A quantum Hall bilayer at total filling 1/4 of the n = 1 Landau level, with bare Coulomb repulsion

Spin-polarized electrons, half in each of two infinite planes, are confined to the n = 1 Landau level, at total filling ν = 1/4, with no tunnelling. Lengths are in magnetic lengths ℓ, and energies in e²/ℓ. The pair potential is v(r) = 1/r, with transform v̂(k) = 2π/k. The level's form factor is F = 1 − (1/2)x, with x = k². Between the layers it is v_o = v(√(r² + d²)), for separations d = 0.3, 1.5 and 4. We bound ε, the least interaction energy per particle less the uniform mean field, in this projected model.

Bounds are rounded outwards: lower ones and their terms down, and upper ones (the trial states' energies) up. Gaps and percentages come from the printed numbers.

A particle has on average aₘ ≥ 0 partners of relative angular momentum m in its own layer, and bₘ ≥ 0 in the other. The guiding centres Rⱼ have three nonnegative structure factors s = ⟨|Σⱼσⱼ exp(ik·Rⱼ)|²⟩/N, averaged over angles. In s₊, σ = 1 and the mean density's peak is removed; in s₋, σ = ±1 by layer; and in sₓ, σ flips the layer. With [f] = ∫s f exp(−x/2) dx, x = k² and Laguerre's Lₘ(x),

aₘ = 1/4 − 2(−1)ᵐ + ([Lₘ]₊ + [Lₘ]₋)/2, bₘ = 1/4 + ([Lₘ]₊ − [Lₘ]₋)/2, [Lₘ]ₓ = (−1)ᵐ(2 − bₘ).

The last relation holds because swapping a pair's labels is, by the statistics, swapping its positions. Likewise aₘ = 0 for even m. With U_± = F²(v̂ ± v̂_o)/(8π), ε = ε₀ + ([U₊]₊ + [U₋]₋)/2, where ε₀ = −½∫(U₊ + U₋) exp(−x/2) dx = −0.47000, rounded down. Since s ≥ 0, any W ≤ U has [W] ≤ [U], and any Y ≥ 0 has [Y] ≥ 0. A certificate is a W whose moment the constraints bound from below. Interval arithmetic proves each inequality for all x > 0.

d = 0.3.
W₊ = 0.0975L₀ + 0.015L₁ + 0.078L₂ + 0.0155L₃ = 0.206 − 0.2175x + 0.1245x²/2 − 0.0155x³/6 ≤ U₊
W₋ = 0.0315L₀ + 0.004L₁ + 0.028L₂ + 0.0025L₃ = 0.066 − 0.0675x + 0.0355x²/2 − 0.0025x³/6 ≤ U₋
Y = 0.001L₀ ≥ 0

x | 0.5 | 1.2 | 2 | 4 | 6.8 | 8 | 15
U₊ | 0.3597 | 0.0628 | 0 | 0.1936 | 0.8048 | 1.136 | 3.581
W₊ | 0.1125 | 0.0302 | −0.0007 | 0.1667 | 0.7932 | 1.127 | 2.231
U₋ | 0.0380 | 0.0102 | 0 | 0.0564 | 0.2997 | 0.4550 | 1.874
W₋ | 0.0366 | 0.0098 | −0.0013 | 0.0533 | 0.2967 | 0.4487 | 1.641
Y | 0.0010 | 0.0010 | 0.0010 | 0.0010 | 0.0010 | 0.0010 | 0.0010

So [W₊]₊ + [W₋]₋ − [Y]ₓ = 0.394 − 0.412ν + 0.067b₀ + 0.019a₁ + 0.011b₁ + 0.05b₂ + 0.018a₃ + 0.013b₃, and ε ≥ −0.47000 + 0.14550 = −0.32450.

d = 1.5.
W₊ = 0.088L₀ + 0.0255L₁ + 0.061L₂ + 0.013L₃ = 3/16 − 0.1865x + 0.1x²/2 − 0.013x³/6 ≤ U₊
W₋ = 0.084L₀ + 0.0255L₁ + 0.06L₂ + 0.013L₃ = 0.1825 − 0.1845x + 0.099x²/2 − 0.013x³/6 ≤ U₋
Y = 0.001L₀ ≥ 0

x | 0.5 | 1.3 | 1.7 | 4 | 7 | 7.5 | 10 | 15
U₊ | 0.2677 | 0.0317 | 0.0049 | 0.1312 | 0.6017 | 0.7017 | 1.276 | 2.735
W₊ | 0.1065 | 0.0248 | 0.0043 | 0.1028 | 0.5888 | 0.6872 | 1.156 | 1.328
U₋ | 0.1300 | 0.0220 | 0.0037 | 0.1188 | 0.5794 | 0.6790 | 1.254 | 2.719
W₋ | 0.1024 | 0.0215 | 0.0013 | 0.0978 | 0.5733 | 0.6691 | 1.121 | 1.240
Y | 0.0010 | 0.0010 | 0.0010 | 0.0010 | 0.0010 | 0.0010 | 0.0010 | 0.0010

So [W₊]₊ + [W₋]₋ − [Y]ₓ = 0.43 − 0.375ν + 0.005b₀ + 0.051a₁ + 0.001b₂ + 0.026a₃, and ε ≥ −0.47000 + 0.16812 = −0.30188.

d = 4.
W₊ = 0.12515L₀ + 0.04955L₁ + 0.07985L₂ + 0.02505L₃ + 0.00915L₄ + 0.0032L₅ = 0.29195 − 0.337x + 0.2419x²/2 − 0.09365x³/6 + 0.02515x⁴/24 − 0.0032x⁵/120 ≤ U₊
W₋ = 0.12425L₀ + 0.04935L₁ + 0.07985L₂ + 0.02505L₃ + 0.00915L₄ + 0.0032L₅ = 0.29085 − 0.3368x + 0.2419x²/2 − 0.09365x³/6 + 0.02515x⁴/24 − 0.0032x⁵/120 ≤ U₋
Y = 0.0001L₀ ≥ 0

x | 0.5 | 1.2 | 2.6 | 5 | 9.3 | 13
U₊ | 0.2106 | 0.0370 | 0.0140 | 0.2516 | 1.092 | 2.097
W₊ | 0.1518 | 0.0369 | 0.0038 | 0.2513 | 1.048 | 2.088
U₋ | 0.1871 | 0.0361 | 0.0139 | 0.2515 | 1.092 | 2.097
W₋ | 0.1508 | 0.0360 | 0.0032 | 0.2512 | 1.049 | 2.090
Y | 0.0001 | 0.0001 | 0.0001 | 0.0001 | 0.0001 | 0.0001

So [W₊]₊ + [W₋]₋ − [Y]ₓ = 0.5438 − 0.5839ν + 0.001b₀ + 0.0989a₁ + 0.0002b₁ + 0.0501a₃ + 0.0064a₅, and ε ≥ −0.47000 + 0.19891 = −0.27109.

Upper bounds come from Hartree–Fock states. In a coherent one every electron is in the layers' even superposition, and in a staggered one each layer has its own shifted copy of the pattern.

State | d = 0.3 | d = 1.5 | d = 4
coherent uniform occupation | −0.1035 | −0.0838 | −0.0722
coherent stripes | −0.2592 (period 5.2) | −0.2216 (period 5.3) | −0.1866 (period 5.3)
coherent triangular Wigner crystal | −0.2859 | −0.2434 | −0.2037
coherent triangular crystal of 2-particle bubbles | −0.2575 | −0.2229 | −0.1884
coherent triangular crystal of 3-particle bubbles | −0.2049 | −0.1830 | −0.1591
staggered stripes | −0.2578 (period 10.3) | −0.2186 (period 8) | −0.2114 (period 6.4)
staggered triangular Wigner crystal | −0.2669 | −0.2544 | −0.2493
staggered square Wigner crystal | −0.2826 | −0.2590 | −0.2480
staggered square crystal of 2-particle bubbles | −0.2510 | −0.2046 | −0.1680

Optimized lower bounds follow, first from the pair constraints up to a given m, and last with one group of them left out.

Constraints | d = 0.3 | d = 1.5 | d = 4 | Time
s ≥ 0 alone | −0.4700 | −0.4700 | −0.4700 | –
m ≤ 1 | −0.4700 | −0.4700 | −0.4700 | 0.09 s
m ≤ 3 | −0.3216 | −0.2979 | −0.2957 | 0.1 s
m ≤ 5 | −0.3148 | −0.2786 | −0.2707 | 0.2 s
m ≤ 7 | −0.3146 | −0.2749 | −0.2622 | 0.3 s
m ≤ 11 | −0.3145 | −0.2744 | −0.2582 | 0.4 s
m ≤ 15 | −0.3142 | −0.2743 | −0.2580 | 0.6 s
m ≤ 19 | −0.3141 | −0.2741 | −0.2580 | 0.9 s
m ≤ 19 without the statistics' zeros | −0.3141 | −0.2741 | −0.2580 | –
m ≤ 18 without aₘ ≥ 0 | −0.3407 | −0.3309 | −0.3306 | –
m ≤ 19 without bₘ ≥ 0 | −0.3765 | −0.2783 | −0.2586 | –
m ≤ 19 without sₓ ≥ 0 | −0.3141 | −0.2741 | −0.2580 | –

With gaps relative to the best trial energy:
At d = 0.3, −0.3141 ≤ ε ≤ −0.2859 (9.9%).
At d = 1.5, −0.2741 ≤ ε ≤ −0.2590 (5.8%).
At d = 4, −0.2580 ≤ ε ≤ −0.2493 (3.5%).

The first amplitudes at the relaxations' optima are uncertified, and 0 means under 0.0005.

m | 0 | 1 | 2 | 3 | 4 | 5 | 6 | 7
pseudopotential Vₘ in a layer | 0.609 | 0.415 | 0.450 | 0.315 | 0.264 | 0.232 | 0.210 | 0.194
d = 0.3, Vₘ across | 0.542 | 0.406 | 0.392 | 0.309 | 0.261 | 0.231 | 0.209 | 0.193
d = 0.3, aₘ | 0 | 0 | 0 | 0 | 0 | 0 | 0 | 1.37
d = 0.3, bₘ | 0 | 0 | 0 | 0 | 0 | 0 | 1.32 | 3.33
d = 1.5, Vₘ across | 0.369 | 0.320 | 0.286 | 0.256 | 0.231 | 0.212 | 0.196 | 0.183
d = 1.5, aₘ | 0 | 0 | 0 | 0 | 0 | 0 | 0 | 0
d = 1.5, bₘ | 0 | 0 | 0 | 0 | 0 | 0.10 | 3.65 | 0.55
d = 4, Vₘ across | 0.210 | 0.197 | 0.186 | 0.176 | 0.167 | 0.160 | 0.153 | 0.147
d = 4, aₘ | 0 | 0 | 0 | 0 | 0 | 0 | 0 | 0
d = 4, bₘ | 0 | 0 | 0 | 0 | 1.62 | 1.13 | 0 | 0